Contact forces on a line: energy bounds for AAB, AAC and AABC with masses 4 : 6 : 1

Particles on a continuous line, at zero total momentum, have H = Σpᵢ²/2mᵢ − Σgᵢⱼ δ(xᵢ − xⱼ), with ħ = 1, masses m_A = 4, m_B = 6 and m_C = 1, and couplings g_AA = 0, g_AB = 2, g_AC = 4 and g_BC = −1. Like particles are bosons. Bound the bottom E of the spectrum of AAB, AAC and AABC, and test its stability.

Bounds given as decimals are rounded outwards (lower ones down, upper ones up), and decimal values of ε down. Percentages come from the printed numbers.

Pairs. If the kinetic energy is shared out as Σaᵢⱼpᵢⱼ², with pᵢⱼ conjugate to xᵢ − xⱼ, each attractive pair contributes at least −g²/4a. With μ the reduced mass, the naive a = 1/[2μ(N − 1)], for N particles, drops the pairs' overall motion, and Hall and Post's a = (mᵢ + mⱼ)/(2μΣm) does not. Their optimized version also mixes spectators' momenta into each pᵢⱼ (particles are numbered alphabetically). Percentages are gaps to the best upper bound, relative to its size.
For AAB, the attractive pairs AB get a = 5/48 and E ≥ 2 × (−48/5) = −96/5 (96%), or a = 25/168 and E ≥ 2 × (−168/25) = −336/25 (37%). With p₁₃ = (p₁ − p₃)/2 − (30/103)p₂, the shares can be a = 0.19962, rounded down, and E ≥ −10.020 (2.1%).
For AAC, the attractive pairs AC get a = 5/16 and E ≥ 2 × (−64/5) = −128/5 (74%), or a = 25/72 and E ≥ 2 × (−288/25) = −576/25 (57%). With p₁₃ = (p₁ − p₃)/2 + (1/1202)p₂, the shares can be a = 0.4994, rounded down, and E ≥ −16.02 (8.9%).
For AABC, the attractive pairs AB and AC get a = (5/72, 5/24) and E ≥ 2 × (−72/5) + 2 × (−96/5) = −336/5 (167%), or a = (5/36, 5/24) and E ≥ 2 × (−36/5) + 2 × (−96/5) = −264/5 (109%). With p₁₃ = (p₁ − p₃)/2 − (27/175)p₂ + (12/175)p₄ and p₁₄ = (p₁ − p₄)/2 + (81/620)p₂ + (159/620)p₃, the shares can be a = (0.15783, 0.42048), rounded down, and E ≥ −31.70 (26%).

Orderings. Cut space into the orderings of the particles, and split each contact's g into shares y and y′ for the two orderings that meet there. In one ordering, give the particles numbers u that step up by y from left to right. Completing the squares |∂ᵢΨ + 2mᵢuᵢΨ|², with Σmu shifted to 0, absorbs those shares and leaves the energy ε = −2[Σmu² − (Σmu)²/Σm], so E ≥ min ε. One choice is y = g/2. Another is Barta's, 2mᵢuᵢ = −∂ᵢ ln ψ for ψ = exp(−Σκᵢⱼ|xᵢ − xⱼ|) with κ = μg, and then ε is ψ's local energy. Mirror images are counted together.
For AAB, κ = 0 (AA) and 24/5 (AB).
ordering | ε for y = g/2 | 2mu from ψ | its ε
AAB | −48/7 | −24/5, −24/5, 48/5 | −336/25
ABA | −16 | −24/5, 0, 24/5 | −144/25
Halving is limited by ABA, where u = (0, 1, 2) and E ≥ −2[22 − 14²/14] = −16 (63%). Barta's choice is limited by AAB, and gives E ≥ −336/25 (37%).
For AAC, κ = 0 (AA) and 16/5 (AC).
ordering | ε for y = g/2 | 2mu from ψ | its ε
AAC | −64/9 | −16/5, −16/5, 32/5 | −576/25
ACA | −64 | −16/5, 0, 16/5 | −64/25
Halving is limited by ACA, where u = (0, 2, 4) and E ≥ −2[68 − 18²/9] = −64 (335%). Barta's choice is limited by AAC, and gives E ≥ −576/25 (57%).
For AABC, κ = 0 (AA), 24/5 (AB), 16/5 (AC) and −6/7 (BC).
ordering | ε for y = g/2 | 2mu from ψ | its ε
AABC | −103/15 | −8, −8, 366/35, 194/35 | −40.48
AACB | −283/15 | −8, −8, 254/35, 306/35 | −48.71
ABAC | −164/5 | −8, 6/7, 8/5, 194/35 | −831/35
ABCA | −131/5 | −8, 6/7, −6/7, 8 | −115/7
ACAB | −644/5 | −8, 6/7, −8/5, 306/35 | −527/35
BAAC | −268/15 | −306/35, 8/5, 8/5, 194/35 | −783/35
Halving is limited by ACAB, where u = (0, 2, 4, 5) and E ≥ −2[218 − 48²/15] = −644/5 (411%). Barta's choice is limited by AACB, and gives E ≥ −48.71 (93%).

Best shares. Maximizing min ε, with y + y′ ≥ g at each contact, is a convex problem, whose solution is rounded here. The last column compares its multipliers with the orderings' probabilities in the best one-term trial state, each rounded so that they add up to 1. For AAB:
ordering | y | ε | probability
AAB | 0, 1.21 | −10.040 | 0.604 / 0.541
ABA | 0.79, 0.79 | −9.986 | 0.396 / 0.459
So E ≥ −10.040, and with six decimals in y, E ≥ −10.019 (2.1%, 0.05 s).
For AAC:
ordering | y | ε | probability
AAC | 0, 3 | −16.00 | 0.750 / 0.632
ACA | 1, 1 | −16.00 | 0.250 / 0.368
So E ≥ −16.00 (8.8%, <0.01 s).
For AABC:
ordering | y | ε | probability
AABC | 0, 1.54, 1.4 | −25.97 | 0.162 / 0.135
AACB | 0, 3.52, −2.4 | −25.86 | 0.132 / 0.084
ABAC | 1.06, 0.46, 2.29 | −25.80 | 0.235 / 0.242
ABCA | 1.31, −0.5, 1.71 | −25.84 | 0.126 / 0.153
ACAB | 1.14, 0.48, 0.69 | −26.11 | 0.120 / 0.150
BAAC | 0.94, 0, 2.86 | −25.94 | 0.225 / 0.236
So E ≥ −26.11, and with six decimals in y, E ≥ −25.91 (2.8%, 0.03 s).

Upper bounds. The state exp(−Σ c × gap between neighbours) is continuous if each rate c depends only on the two groups that the gap separates, and an ordering then has weight Π1/c, as does its mirror image.
For AAB, ψ has c = 24/5 (A|AB) and 48/5 (B|AA), and the weighted mean of its ε gives E ≤ −48/5. Rates (5.3, 9) give −9.769, and a sum of six such terms gives −9.817 (0.4 s).
For AAC, ψ has c = 16/5 (A|AC) and 32/5 (C|AA), and the weighted mean of its ε gives E ≤ −64/5. Rates (4.9, 5.7) give −14.40, and a sum of six such terms gives −14.71 (0.2 s).
For AABC, ψ has c = 8 (A|ABC), 306/35 (B|AAC), 194/35 (C|AAB), 16 (AA|BC) and 50/7 (AB|AC), and the weighted mean of its unrounded ε gives E ≤ −24.42. Rates (8.7, 8.9, 5.5, 15, 8.4) give −24.93, and a sum of six such terms gives −25.21 (2.3 s).

Result. The same method bounds the fragments, whose energies are the break-up thresholds. For AAB, −10.019 ≤ E ≤ −9.817. The thresholds obey E(AB) ≥ −24/5 and E(AA) ≥ 0, so AAB is stable by at least 5.0. For AAC, −16.00 ≤ E ≤ −14.71. The thresholds obey E(AC) ≥ −32/5 and E(AA) ≥ 0, so AAC is stable by at least 8.3. For AABC, −25.91 ≤ E ≤ −25.21. The thresholds obey E(AAC) ≥ −16.00, E(AC) + E(AB) ≥ −11.20, E(AAB) ≥ −10.02 and E(ABC) ≥ −9.96, and the rest are no lower than the last, so AABC is stable by at least 9.2.